A sum of squares for an Anderson impurity model on a star with four arms

The operator cᵢσ removes an electron of spin σ, with nᵢσ = c†ᵢσcᵢσ and nᵢ = nᵢ↑ + nᵢ↓. Summing over both spins, over all sites and over the bonds 1–2, 1–3, 1–4, 1–5, H = −Σ t(c†ᵢσcⱼσ + h.c.) + Σ U nᵢ↑nᵢ↓ + Σ ε nᵢ. There are N particles. Enclose the lowest eigenvalue E₀ for
  (a) t = 2; U = 4 on site 1 and 0 elsewhere; ε = −3 on site 1 and 0 elsewhere; N = 2
  (b) t = 1; U = 2 on site 1 and 0 elsewhere; ε = −1 on site 1 and 0 elsewhere; N = 2

Bounds are rounded outwards (lower ones down, upper ones up). Unless stated otherwise, percentages come from the rounded numbers as printed.

(a) The aim is to write the energy as a constant plus squares A†A, whose means cannot be negative. H is unchanged by complex conjugation, ↑ ↔ ↓ and the site permutations (2 3 4 5) and (2 3). Average the ground state over the group that these generate, and write ≃ between operators that then have equal means. Then H ≃ −6n₁↑ − 32c†₁↑c₂↑ + 4n₁↑n₁↓. Take
  A₁ = 9c₁↑ − 12c₃↑ − 9c₅↑ + 2n₁↓c₁↑
    A₁†A₁ = 81n₁↑ + 144n₃↑ + 81n₅↑ + 40n₁↑n₁↓ − (108c†₁↑c₃↑ + 81c†₁↑c₅↑ − 108c†₃↑c₅↑ + 24n₁↓c†₁↑c₃↑ + 18n₁↓c†₁↑c₅↑ + h.c.) ≃ 81n₁↑ + 225n₂↑ − 378c†₁↑c₂↑ + 216c†₂↑c₃↑ + 40n₁↑n₁↓ − 84n₁↑c†₁↓c₂↓
  A₂ = 8c†₁↑ + 3c†₂↑ + 3c†₃↑ + 3c†₄↑ + 3c†₅↑ − 2n₁↓c†₁↑
    A₂†A₂ = 100 − 64n₁↑ − 28n₁↓ − 9n₂↑ − 9n₃↑ − 9n₄↑ − 9n₅↑ + 28n₁↑n₁↓ − (24c†₁↑c₂↑ + 24c†₁↑c₃↑ + 24c†₁↑c₄↑ + 24c†₁↑c₅↑ + 9c†₂↑c₃↑ + 9c†₂↑c₄↑ + 9c†₂↑c₅↑ + 9c†₃↑c₄↑ + 9c†₃↑c₅↑ + 9c†₄↑c₅↑ − 6n₁↓c†₁↑c₂↑ − 6n₁↓c†₁↑c₃↑ − 6n₁↓c†₁↑c₄↑ − 6n₁↓c†₁↑c₅↑ + h.c.) ≃ 100 − 92n₁↑ − 36n₂↑ − 192c†₁↑c₂↑ − 108c†₂↑c₃↑ + 28n₁↑n₁↓ + 48n₁↑c†₁↓c₂↓
  (Σn − 2) ≃ −2 + 2n₁↑ + 8n₂↑, whose mean is 0
Let W = A₁†A₁ + 2A₂†A₂ − 20(Σn − 2), and compare it with the energy term by term:
operator | coefficient in W | in 24H
c†₁↑c₂↑ | −378 + 2·(−192) = −762 | −768
n₁↑n₁↓ | 40 + 2·28 = 96 | 96
n₁↑ | 81 + 2·(−92) − 20·2 = −143 | −144
n₂↑ | 225 + 2·(−36) − 20·8 = −7 | 0
c†₂↑c₃↑ | 216 + 2·(−108) = 0 | 0
n₁↑c†₁↓c₂↓ | −84 + 2·48 = 12 | 0
1 | 2·100 − 20·(−2) = 240 | 0
So 24H ≃ W − 240 − n₁↑ + 7n₂↑ − 6c†₁↑c₂↑ − 12n₁↑c†₁↓c₂↓. As ⟨W⟩ ≥ 0 and products of n's have means in [0, 1] and the other terms in [−½, ½], E₀ ≥ (−240 − 1 − 3 − 6)/24 = −125/12 ≥ −10.4167.

For an upper bound, fill the orbital (2, 1, 1, 1, 1) with both spins. Then γᵢⱼ = ⟨c†ᵢcⱼ⟩ for one spin is the sum of vᵢvⱼ/|v|² over the orbitals v, so γ₁₁ = 1/2, γ₂₂ = γ₃₃ = γ₄₄ = γ₅₅ = 1/8, γ₁₂ = γ₁₃ = γ₁₄ = γ₁₅ = 1/4. By Wick's theorem, ⟨nᵢnⱼ⟩ = γᵢᵢγⱼⱼ − γᵢⱼ², without the last term for opposite spins, so ⟨n₁↑n₁↓⟩ = 1/4. This gives −32·(1/4) = −8 from the hopping, 4·(1/4) = 1 from the interaction and −6·(1/2) = −3 from the site terms. So ⟨H⟩ = −10.

Hence −10.4167 ≤ E₀ ≤ −10, a gap of 5.2% of the energy that the trial state gains by hopping (8). Numerically (uncertified) E₀ ≈ −10.1105, so the lower bound has 73% of the slack. Of the unrounded lower bound's slack in the ground state, in shares rounded to add up, the squares in turn hold 2%, 1%, and the leftover terms 97%.

(b) Average as before. Then H ≃ −2n₁↑ − 16c†₁↑c₂↑ + 2n₁↑n₁↓. Take
  A₁ = 5c₁↑ − 5c₃↑ − 5c₅↑ + n₁↓c₁↑
    A₁†A₁ = 25n₁↑ + 25n₃↑ + 25n₅↑ + 11n₁↑n₁↓ − (25c†₁↑c₃↑ + 25c†₁↑c₅↑ − 25c†₃↑c₅↑ + 5n₁↓c†₁↑c₃↑ + 5n₁↓c†₁↑c₅↑ + h.c.) ≃ 25n₁↑ + 50n₂↑ − 100c†₁↑c₂↑ + 50c†₂↑c₃↑ + 11n₁↑n₁↓ − 20n₁↑c†₁↓c₂↓
  A₂ = 13c†₁↑ + 5c†₂↑ + 5c†₃↑ + 5c†₄↑ + 5c†₅↑ − 3n₁↓c†₁↑
    A₂†A₂ = 269 − 169n₁↑ − 69n₁↓ − 25n₂↑ − 25n₃↑ − 25n₄↑ − 25n₅↑ + 69n₁↑n₁↓ − (65c†₁↑c₂↑ + 65c†₁↑c₃↑ + 65c†₁↑c₄↑ + 65c†₁↑c₅↑ + 25c†₂↑c₃↑ + 25c†₂↑c₄↑ + 25c†₂↑c₅↑ + 25c†₃↑c₄↑ + 25c†₃↑c₅↑ + 25c†₄↑c₅↑ − 15n₁↓c†₁↑c₂↑ − 15n₁↓c†₁↑c₃↑ − 15n₁↓c†₁↑c₄↑ − 15n₁↓c†₁↑c₅↑ + h.c.) ≃ 269 − 238n₁↑ − 100n₂↑ − 520c†₁↑c₂↑ − 300c†₂↑c₃↑ + 69n₁↑n₁↓ + 120n₁↑c†₁↓c₂↓
  (Σn − 2) ≃ −2 + 2n₁↑ + 8n₂↑, whose mean is 0
Let W = 6A₁†A₁ + A₂†A₂ − 28(Σn − 2):
operator | in W | in 72H
c†₁↑c₂↑ | 6·(−100) − 520 = −1120 | −1152
n₁↑n₁↓ | 6·11 + 69 = 135 | 144
n₁↑ | 6·25 − 238 − 28·2 = −144 | −144
n₂↑ | 6·50 − 100 − 28·8 = −24 | 0
c†₂↑c₃↑ | 6·50 − 300 = 0 | 0
n₁↑c†₁↓c₂↓ | 6·(−20) + 120 = 0 | 0
1 | 269 − 28·(−2) = 325 | 0
So 72H ≃ W − 325 + 24n₂↑ − 32c†₁↑c₂↑ + 9n₁↑n₁↓. Thus E₀ ≥ (−325 − 16)/72 = −341/72 ≥ −4.7362.

For an upper bound, fill the orbital (2, 1, 1, 1, 1) with both spins. Then γ₁₁ = 1/2, γ₂₂ = γ₃₃ = γ₄₄ = γ₅₅ = 1/8, γ₁₂ = γ₁₃ = γ₁₄ = γ₁₅ = 1/4. By Wick's theorem, ⟨n₁↑n₁↓⟩ = 1/4. This gives −16·(1/4) = −4 from the hopping, 2·(1/4) = 1/2 from the interaction and −2·(1/2) = −1 from the site terms. So ⟨H⟩ = −9/2 = −4.5.

Hence −4.7362 ≤ E₀ ≤ −4.5, a gap of 5.9% of the energy that the trial state gains by hopping (4). Numerically E₀ ≈ −4.5311, so the lower bound has 87% of the slack. The squares hold 5%, 7%, and the leftover terms 88%.